Weighted clusters for the spin-1/2 ring-exchange model on a modulated simple cubic lattice, J = (1, 0.5), K = 0.5

Spins 1/2 sit on an infinite simple cubic lattice with a periodic pattern of couplings. Its 3D cell has four sites (A1 to A4), and A3(1,0,0) is A3 shifted by (1,0,0) cells. Each cell's twelve bonds form two symmetry classes:
class 1, J₁ = 1: A1–A2, A1–A3(1,0,0), A1–A4, A2–A3(1,1,0), A2–A4(0,0,−1), A3–A4 (making a connected net)
class 2, J₂ = 0.5: A1–A2(1,0,1), A1–A3(1,1,1), A1–A4(1,1,0), A2–A3, A2–A4(0,1,0), A3–A4(−1,0,−1) (making a connected net)
H = Σ J Sᵢ·Sⱼ + K Σ R counts each bond once, with K = 0.5 and ħ = 1. Each cell has a term R on the rings A1–A2–A3–A4, A1–A2–A3(1,1,0)–A4(1,1,0), A1–A2–A4(0,0,−1)–A3(1,0,0), A1–A2(1,0,1)–A4(1,0,0)–A3(1,0,0), A1–A3(1,0,0)–A2(0,−1,0)–A4 and A1–A3(1,1,1)–A2(0,0,1)–A4. It is the cyclic permutation of the four spins plus its inverse. Bound the ground-state energy per site, e.

Bounds are rounded outwards (lower ones down, upper ones up). Unless stated otherwise, gaps and percentages come from the printed numbers.

Let c₁, c₂ be the means of ⟨S·S⟩ over each class and r that of ⟨R⟩ over the rings. Then e = 1.5 c₁ + 0.75 c₂ + 0.75 r. One bond has S·S = −3/4, 1/4 at total spin 0, 1, with levels −0.75, 0.25 in class 1; −0.375, 0.125 in class 2. R lies between −2 and 2. Term by term, e ≥ −(3/2) × 0.75 − (3/2) × 0.375 − (3/2) × 1 = −3.1875.

Any state bounds e from above. These repeat a unit along the given cell vectors, perhaps with commuting or disjoint gates on top, so that interval arithmetic can evaluate them on the infinite lattice.
optimized unit | repeated by | e ≤
eight unentangled spins | (1,1,0) (1,0,1) (0,1,1) | −0.5625 + 10⁻⁶
one 16-site cluster | (1,1,2) (1,−1,0) (0,1,−1) | −0.7352
one 16-site cluster joined by four 4-site gates | (1,1,2) (1,−1,0) (0,1,−1) | −0.7686

For Anderson's cluster bound, spread one cell's total couplings, 6 for c₁, 3 for c₂ and 3 for r, over the matching terms in a cluster, to make an operator W. Averaged over its symmetry copies, ⟨W⟩ = 4e in the ground state, so e ≥ λ/4 for its lowest eigenvalue λ. The weights can be tuned, and other terms added with weights that cancel over equivalent places, since neither changes that average. These are five of 44 clusters tried with tuned weights, each the best trade-off of bound and simplicity in its size range, except V, picked as a weaker contrast:
I, a class-1 bond with four of its ten neighbours: A1, A2, A3, A4(1,1,0), A4, A3(1,1,0)
II, A1 with three of its six neighbours and four further sites: A1, A2, A4, A3(1,0,0), A3, A2(0,−1,0), A4(0,0,−1), A1(−1,−1,−1)
III, a hexagon with five of its 20 neighbours: A1, A2, A4(0,1,0), A1(−1,0,0), A2(0,0,1), A4, A3, A3(1,1,1), A2(0,−1,0), A3(1,0,0), A4(0,0,−1)
IV, A1 with its six neighbours and six further sites: A1, A2, A4, A3(1,0,0), A2(1,0,1), A4(1,1,0), A3(1,1,1), A2(0,0,1), A4(1,0,0), A3(1,1,0), A2(1,0,0), A4(0,1,0), A3(1,0,1)
V, a hexagon with seven of its 20 neighbours: A1, A2, A3, A1(−1,0,0), A2(0,0,1), A3(1,1,1), A4, A1(−1,0,−1), A3(0,1,1), A2(1,1,1), A4(1,1,0), A4(−1,0,−1), A4(0,1,1)

The table has certified lower bounds on e, with the number of free weights in brackets. The gap is from a row's best bound to the best trial state's energy, relative to 0.9561, that state's depth below the infinite-temperature energy 0.1875.
cluster | sites | bonds by class | equal weights | tuned weights | added pair terms | added four-site terms | gap | seconds
I | 6 | 5+2 | −1.8657 | −1.8561 (2) | −1.8561 (3) | none free | 114% | <0.1
II | 8 | 6+6 | −1.6151 | −1.6041 (2) | −1.6041 (4) | none free | 87% | <0.1
III | 11 | 9+8 | −1.4792 | −1.3711 (19) | −1.3371 (46) | not run | 59% | 1
IV | 13 | 9+9 | −1.7827 | −1.3576 (4) | −1.3495 (12) | not run | 61% | 10
V | 13 | 9+9 | −1.8321 | −1.5550 (4) | −1.5285 (12) | not run | 79% | 5
On III, tuned weights close 15% of the gap from −1.4792 and added pair terms 4.8%. The 11 sites of III beat the 13 of V by 0.1914.

Number the sites of IV from 1 to 13. Each row's terms share its weight evenly.
for | terms | equal weight | mean in a ground state of that W | tuned weight
c₁ | 1–2, 1–3, 1–4 | 2 | −0.035 | 8
c₁ | 2–10, 3–8, 4–9 | 2 | −0.461 | −1.7
c₁ | 5–9, 6–10, 7–8 | 2 | −0.403 | −0.3
c₂ | 1–5, 1–6, 1–7 | 1 | −0.002 | 3
c₂ | 2–12, 3–13, 4–11 | 1 | −0.230 | 0
c₂ | 5–13, 6–11, 7–12 | 1 | −0.275 | 0
r | 1–2–10–6, 1–5–9–4, 1–7–8–3 | 3 | −1.609 | 3
Equal weights let c₁ be −0.461 on 2–10 but −0.035 on the equivalent 1–2. Tuning gives these two terms the weights −0.57 and 2.7, and both means become −0.237 in a mixture of the tuned W's lowest states. For total Sᶻ = 3/2, 5/2, 7/2, 9/2, 11/2, W's lowest levels are −5.4310, −5.4310, −5.4310, −5.4170, −5.4117, and no other sector goes below the least of them. With these rounded weights, interval Cholesky factorization proves W ≥ −5.4311, so e ≥ −1.3578. The table's −1.3576 comes from a separate certificate, with the weights tuned to seven decimals.

That optimum still tells apart operators that the lattice makes equivalent. Added terms equalize the sets (a) and (b) in turn, each the best of up to four tried, using six of the eight further free weights.
set | added terms | mean just before its turn | weight
(a) | S·S on 1–8, 1–9, 1–10 | 0.112 | 0.34
(a) | S·S on 2–3, 2–4, 3–4 | 0.091 | −0.3
(a) | S·S on 2–6, 3–7, 4–5 | 0.210 | 0.17
(a) | S·S on 8–13, 9–11, 10–12 | −0.104 | −0.21
(b) | S·S on 1–11, 1–12, 1–13 | 0.026 | 0.11
(b) | S·S on 2–7, 3–5, 4–6 | −0.025 | −0.14
(b) | S·S on 5–6, 5–7, 6–7 | 0.035 | 0.05
(b) | S·S on 8–12, 9–13, 10–11 | 0.023 | −0.02
The seven earlier weights are now 7.58, −1.38, −0.2, 2.89, 0.06, 0.05, 3. With this rounding, W ≥ −5.4001, so e ≥ −1.3501, a gain of 0.0077. With unrounded weights, the two steps bring 89% and 11% of the gain. The table's −1.3495 comes from a separate certificate, with all twelve free weights tuned to seven decimals.

The best lower bound is the table's entry for III with added pair terms, whose certificate isn't printed. So −1.3371 ≤ e ≤ −0.7686, which is 0.2061 to 0.7746 below the unentangled state's −0.5625. Diagonalizing 16 sites with periods (1,1,2) (1,−1,0) (0,1,−1) gives an uncertified −0.9887.
uncertified mean | optimum of cluster III | best trial state | difference × coefficient in e
c₁ | −0.1803 | −0.1872 | −0.0104
c₂ | −0.1643 | −0.0361 | 0.0962
r | −1.2578 | −0.6144 | 0.4826
The last column adds up to 0.5684, which differs from cluster III's gap of 0.5685 owing to rounding.

Retuning cluster IV, without added terms, at other values of K gives these bounds, beside its uncertified means:
K | e ≥ | c₁ | c₂ | r
−0.1 | −0.8218 | −0.37 | −0.26 | 0.48
0.1 | −0.7639 | −0.35 | −0.28 | −0.18
0.3 | −1.0221 | −0.28 | −0.18 | −1.03
0.7 | −1.7415 | −0.21 | −0.05 | −1.33
0.9 | −2.1467 | −0.19 | −0.03 | −1.36
1.3 | −2.9695 | −0.17 | 0.01 | −1.39
Used as a trial state at another K, the original ground state has energy e + (1.5 r)(K − 0.5), which can't be below that row's bound. Since e ≤ −0.7686, K = 1.3 gives r ≥ (−2.9695 + 0.7686)/1.2 ≥ −1.835 and K = 0.1 gives r ≤ (−0.7639 + 0.7686)/(−0.6) ≤ −0.007.